Contact forces on a line: energy bounds for ABCD with masses 2 : 1 : 6 : 1

Particles on a continuous line, at zero total momentum, have H = Σpᵢ²/2mᵢ − Σgᵢⱼ δ(xᵢ − xⱼ), with ħ = 1, masses m_A = 2, m_B = 1, m_C = 6 and m_D = 1, and couplings g_AB = 4, g_AC = 1, g_AD = 1, g_BC = 4, g_BD = 4 and g_CD = 2. Bound the bottom E of the spectrum of ABCD, and test its stability.

Bounds given as decimals are rounded outwards (lower ones down, upper ones up), and decimal values of ε down. Percentages come from the printed numbers.

Pairs. If the kinetic energy is shared out as Σaᵢⱼpᵢⱼ², with pᵢⱼ conjugate to xᵢ − xⱼ, each attractive pair contributes at least −g²/4a. With μ the reduced mass, the naive a = 1/(6μ) drops the pairs' overall motion, and Hall and Post's a = (mᵢ + mⱼ)/(2μΣm) does not. Their optimized version also mixes spectators' momenta into each pᵢⱼ (particles are numbered alphabetically). Percentages are gaps to the best upper bound, relative to its size.
The attractive pairs AB, AC, AD, BC, BD and CD get a = (1/4, 1/9, 1/4, 7/36, 1/3, 7/36) and E ≥ −16 − 9/4 − 1 − 144/7 − 12 − 36/7 = −1595/28 (95%), or a = (9/40, 4/15, 9/40, 49/120, 1/5, 49/120) and E ≥ −160/9 − 15/16 − 10/9 − 480/49 − 20 − 120/49 ≥ −52.08 (78%). With p₁₂ = (p₁ − p₂)/2 − (3/56)p₃ − (1/14)p₄, p₁₃ = (p₁ − p₃)/2 − (4/23)p₂ − (5/23)p₄, p₁₄ = (p₁ − p₄)/2 + (9/82)p₂ + (4/41)p₃, p₂₃ = (p₂ − p₃)/2 − (1/8)p₁ − (3/20)p₄, p₂₄ = (p₂ − p₄)/2 + (13/74)p₁ + (11/74)p₃ and p₃₄ = (p₃ − p₄)/2 + (9/31)p₁ + (17/62)p₂, the shares can be a = (0.4700, 0.09866, 0.1433, 0.3994, 0.5437, 0.2464), rounded down, and E ≥ −34.22 (17%).

Orderings. Cut space into the orderings of the particles, and split each contact's g into shares y and y′ for the two orderings that meet there. In one ordering, give the particles numbers u that step up by y from left to right. Completing the squares |∂ᵢΨ + 2mᵢuᵢΨ|², with Σmu shifted to 0, absorbs those shares and leaves the energy ε = −2[Σmu² − (Σmu)²/Σm], so E ≥ min ε. One choice is y = g/2. Another is Barta's, 2mᵢuᵢ = −∂ᵢ ln ψ for ψ = exp(−Σκᵢⱼ|xᵢ − xⱼ|) with κ = μg, and then ε is ψ's local energy. Mirror images are counted together.
Here κ = 8/3 (AB), 3/2 (AC), 2/3 (AD), 24/7 (BC), 2 (BD) and 12/7 (CD).
ordering | ε for y = g/2 | 2mu from ψ | its ε
ABCD | −289/5 | −29/6, −58/21, 45/14, 92/21 | −20.12
ABDC | −404/5 | −29/6, −58/21, 20/21, 93/14 | −13.79
ACBD | −36 | −29/6, −51/14, 86/21, 92/21 | −24.93
ACDB | −96/5 | −29/6, −51/14, 8/21, 170/21 | −39.79
ADBC | −76 | −29/6, −64/21, 26/21, 93/14 | −14.93
ADCB | −91/5 | −29/6, −64/21, −3/14, 170/21 | −43.26
BACD | −57/4 | −170/21, 1/2, 45/14, 92/21 | −43.29
BADC | −97/4 | −170/21, 1/2, 20/21, 93/14 | −36.96
BCAD | −11 | −170/21, 3/14, 7/2, 92/21 | −45.43
BDAC | −16 | −170/21, −8/21, 11/6, 93/14 | −37.36
CABD | −206/5 | −93/14, −11/6, 86/21, 92/21 | −22.50
CBAD | −1409/20 | −93/14, −26/21, 7/2, 92/21 | −17.11
Halving is limited by ABDC, where u = (0, 2, 4, 5) and E ≥ −2[170 − 36²/10] = −404/5 (177%). Barta's choice is limited by BCAD, and gives E ≥ −45.43 (56%).

Best shares. Maximizing min ε, with y + y′ ≥ g at each contact, is a convex problem, whose solution is rounded here. The last column compares its multipliers with the orderings' probabilities in the best one-term trial state, each rounded so that they add up to 1.
ordering | y | ε | probability
ABCD | 0.6, 1.71, 1.83 | −29.85 | 0.108 / 0.121
ABDC | 0.64, 2.07, 0.17 | −29.93 | 0.050 / 0.069
ACBD | 0.89, 2.29, 0.77 | −29.84 | 0.116 / 0.118
ACDB | 0.79, 0.54, 3.23 | −30.02 | 0.090 / 0.075
ADBC | −0.2, 1.93, 0.94 | −30.02 | 0.051 / 0.068
ADCB | −0.13, 1.46, 3.06 | −29.85 | 0.088 / 0.075
BACD | 3.4, 0.2, 1.58 | −29.91 | 0.119 / 0.097
BADC | 3.36, 0.38, 0.42 | −29.89 | 0.058 / 0.056
BCAD | 3.16, 0.8, 1.13 | −29.96 | 0.115 / 0.095
BDAC | 3.3, 0.62, 0.21 | −29.88 | 0.059 / 0.055
CABD | 0.11, 2.6, 0.7 | −29.96 | 0.076 / 0.086
CBAD | 0.84, 1.4, 1.2 | −29.81 | 0.070 / 0.085
So E ≥ −30.02, and with six decimals in y, E ≥ −29.90 (2.4%, 0.1 s).

Upper bounds. The state exp(−Σ c × gap between neighbours) is continuous if each rate c depends only on the two groups that the gap separates, and an ordering then has weight Π1/c, as does its mirror image.
Barta's ψ has c = 29/6 (A|BCD), 170/21 (B|ACD), 93/14 (C|ABD), 92/21 (D|ABC), 319/42 (AB|CD), 178/21 (AC|BD) and 331/42 (AD|BC), and the weighted mean of its unrounded ε gives E ≤ −28.01. Rates (5.8, 7.2, 8, 4.6, 8.4, 8.6, 8.6) give −28.86, and a sum of six such terms gives −29.21 (5.6 s).

Result. The same method bounds the fragments, whose energies are the break-up thresholds. For the whole cluster, −29.90 ≤ E ≤ −29.21. The thresholds obey E(ABC) ≥ −17.14, E(BCD) ≥ −16.60, E(ABD) ≥ −11.79 and E(BC) + E(AD) ≥ −7.20, and the rest are no lower than the last, so ABCD is stable by at least 12.